Weighted clusters for a Kitaev-type model in a field on a bond-depleted diamond lattice, K = (1, 1, 1), h = 0.6

Spins 1/2 with Pauli matrices σ = (X, Y, Z) sit on an infinite diamond lattice with 1/4 of its bonds removed. Its 3D cell has eight sites (A1 to A8), and A5(0,0,−1) is A5 shifted by (0,0,−1) cells. Each cell's twelve bonds form three symmetry classes:
class 1, K₁ = 1: x-bonds A1–A8, A6–A7; y-bonds A2–A3, A4–A5 (making dimers)
class 2, K₂ = 1: x-bonds A2–A4, A3–A5(0,0,−1); y-bonds A1–A6, A7–A8(0,0,1) (making dimers)
class 3, K₃ = 1: z-bonds A1–A2, A3–A8(0,−1,0), A4–A6(−1,−1,0), A5–A7(−1,0,0) (making dimers)
H = Σ K σᵞᵢσᵞⱼ − h Σ (Xᵢ + Yᵢ + Zᵢ) counts each bond once, with h = 0.6. Here γ is the bond's own axis. Bound the ground-state energy per site, e.

Bounds are rounded outwards (lower ones down, upper ones up), and the levels in the term-by-term sum down. Unless stated otherwise, gaps and percentages come from the printed numbers.

Let k₁, k₂, k₃ be the means of ⟨σᵞσᵞ⟩ over each class and m that of ⟨X + Y + Z⟩ over the sites. Then e = 0.5 k₁ + 0.5 k₂ + 0.5 k₃ − 0.6 m. A symmetry that permutes the bonds' axes permutes X, Y and Z with them, by a rotation that includes time reversal if the permutation is odd. One bond is diagonal in Bell states, with levels −1, −1, 1, 1. X + Y + Z is ±√3. Term by term, e ≥ −(3/2) × 1 − 1.0393 = −2.5393.

Any state bounds e from above. These repeat a unit along the given cell vectors, perhaps with commuting or disjoint gates on top, so that interval arithmetic can evaluate them on the infinite lattice.
optimized unit | repeated by | e ≤
eight unentangled spins | (1,0,0) (0,1,0) (0,0,1) | −0.77 + 10⁻⁶
eight spins with 12 commuting gates exp(−iθSᶻSᶻ), one a bond, in local axes | (1,0,0) (0,1,0) (0,0,1) | −0.9045
one 16-site cluster | (1,1,0) (1,0,−1) (1,−1,0) | −0.9243
one 16-site cluster joined by four 4-site gates | (1,1,0) (1,0,−1) (1,−1,0) | −0.9454

For Anderson's cluster bound, spread one cell's total couplings, 4 for k₁, 4 for k₂, 4 for k₃ and −4.8 for m, over the matching terms in a cluster, to make an operator W. Averaged over its symmetry copies, ⟨W⟩ = 8e in the ground state, so e ≥ λ/8 for its lowest eigenvalue λ. The weights can be tuned, and other terms added with weights that cancel over equivalent places, since neither changes that average. These are four of 28 clusters tried with tuned weights, each the best trade-off of bound and simplicity in its size range, except III, picked as a weaker contrast:
I, a class-3 bond with its four neighbours: A1, A2, A3, A8, A4, A6
II, A1 with its three neighbours and four further sites: A1, A2, A6, A8, A3, A3(0,1,0), A4, A7(0,0,−1)
III, a class-2 bond with its four neighbours and two further sites: A2, A4, A1, A6(−1,−1,0), A3, A5, A8, A7(−1,−1,0)
IV, a class-2 bond with its four neighbours and four further sites: A2, A4, A1, A6(−1,−1,0), A3, A5, A6, A1(−1,−1,0), A7(−1,0,0), A8(0,−1,0)

The table has certified lower bounds on e, with the number of free weights in brackets. The gap is from a row's best bound to the best trial state's energy, relative to that energy's magnitude, 0.9454.
cluster | sites | bonds by class | equal weights | tuned weights | added one- and two-site terms | added three-site terms | gap | seconds
I | 6 | 2+2+1 | −1.3503 | −1.2869 (2) | −1.0439 (14) | none free | 10% | 0.4
II | 8 | 2+3+2 | −1.2984 | −1.2545 (11) | −1.0197 (157) | not run | 7.9% | 12
III | 8 | 4+1+2 | −1.3914 | −1.2741 (4) | −1.0297 (39) | not run | 8.9% | 2
IV | 10 | 2+3+4 | −1.3279 | −1.2500 (6) | −1.0256 (64) | not run | 8.5% | 14
On II, tuned weights close 12% of the gap from −1.2984 and added one- and two-site terms 67%.

Number the sites of II from 1 to 8. Each row's terms share its weight evenly.
for | terms | equal weight | mean in a ground state of that W | tuned weight
k₁ | 1–4 | 2 | −0.551 | 2.61
k₁ | 2–5 | 2 | −0.624 | 1.39
k₂ | 1–3 | 4/3 | −0.375 | 1.58
k₂ | 2–7 | 4/3 | −0.350 | 1.21
k₂ | 4–8 | 4/3 | −0.352 | 1.21
k₃ | 1–2 | 2 | −0.496 | 2.61
k₃ | 4–6 | 2 | −0.631 | 1.39
m | 1 | −0.6 | 0.300 | −0.89
m | 2 | −0.6 | 0.204 | −0.85
m | 3 | −0.6 | 1.472 | −0.55
m | 4 | −0.6 | −0.194 | −0.85
m | 5 | −0.6 | 1.287 | −0.44
m | 6 | −0.6 | 1.264 | −0.44
m | 7 | −0.6 | 1.457 | −0.39
m | 8 | −0.6 | 1.453 | −0.39
Equal weights let m be −0.194 on site 4 but 1.472 on the equivalent site 3. Tuning gives these two terms the weights −0.85 and −0.55, and both means become 0.962 in a mixture of the tuned W's lowest states. With these rounded weights, interval Cholesky factorization proves W ≥ −10.0357, so e ≥ −1.2545.

That optimum still tells apart operators that the lattice makes equivalent. Added terms equalize the sets (a), (b) and (c) in turn, each the best of up to four tried, using 16 of the 146 further free weights.
set | added terms | mean just before its turn | weight
(a) | Y₁ | 0.504 | 0.47
(a) | X₂ | 0.486 | 0.702
(a) | Y₃ | −0.265 | −0.9
(a) | Y₄ | 0.485 | 0.22
(a) | X₅ | 0.604 | 0
(a) | X₆ | 0.607 | 0.445
(a) | X₇ | −0.271 | −0.578
(a) | Y₈ | −0.271 | −0.359
(b) | X₁ | 0.300 | 0.138
(b) | Y₂ | 0.555 | 0.711
(b) | X₃ | 0.309 | 0
(b) | X₄ | 0.046 | −0.759
(b) | Y₅ | −0.242 | −0.537
(b) | Y₆ | 0.844 | 0.445
(b) | Y₇ | 0.144 | 0
(b) | X₈ | 0.197 | 0.002
(c) | X₁Y₈ | −0.014 | 0.114
(c) | Y₃X₄ | −0.197 | 0.027
(c) | Y₅X₇ | −0.576 | −0.141
The 15 earlier weights are now 2.786, 1.214, 1.793, 1.309, 0.898, 3.096, 0.904, −1.869, −1.694, −0.001, −0.754, 0, −0.447, 0, −0.035. With this rounding, W ≥ −8.2538, so e ≥ −1.0318, a gain of 0.2227. With unrounded weights, the three steps bring 56%, 42% and 2% of the gain. The table's −1.0197 comes from a separate certificate, with all 157 free weights tuned to seven decimals.

The best lower bound is the table's entry for II with added one- and two-site terms, whose certificate isn't printed. So −1.0197 ≤ e ≤ −0.9454, which is 0.1754 to 0.2497 below the unentangled state's −0.77. Diagonalizing 16 sites with periods (1,1,0) (1,−1,0) (0,0,1) gives an uncertified −0.9908.
uncertified mean | optimum of cluster II | best trial state | difference × coefficient in e
k₁ | −0.4258 | −0.3782 | 0.0238
k₂ | −0.4802 | −0.3302 | 0.0750
k₃ | −0.4162 | −0.3127 | 0.0518
m | 0.5976 | 0.7248 | −0.0763
The last column adds up to 0.0743, which is cluster II's gap.

Retuning cluster II, without added terms, at other values of h gives these bounds, beside its uncertified means:
h | e ≥ | k₁ | k₂ | k₃ | m
0 | −0.8505 | −0.54 | −0.62 | −0.54 | −0.05
0.2 | −0.9412 | −0.54 | −0.57 | −0.54 | 0.57
0.4 | −1.0789 | −0.51 | −0.50 | −0.51 | 0.79
0.8 | −1.4624 | −0.40 | −0.35 | −0.40 | 1.11
1 | −1.6988 | −0.32 | −0.27 | −0.32 | 1.25
1.4 | −2.2408 | −0.16 | −0.11 | −0.16 | 1.45
Used as a trial state at another h, the original ground state has energy e + (−m)(h − 0.6), which can't be below that row's bound. Since e ≤ −0.9454, h = 1.4 gives m ≤ (−2.2408 + 0.9454)/(−0.8) ≤ 1.620 and h = 0 gives m ≥ (−0.8505 + 0.9454)/0.6 ≥ 0.158.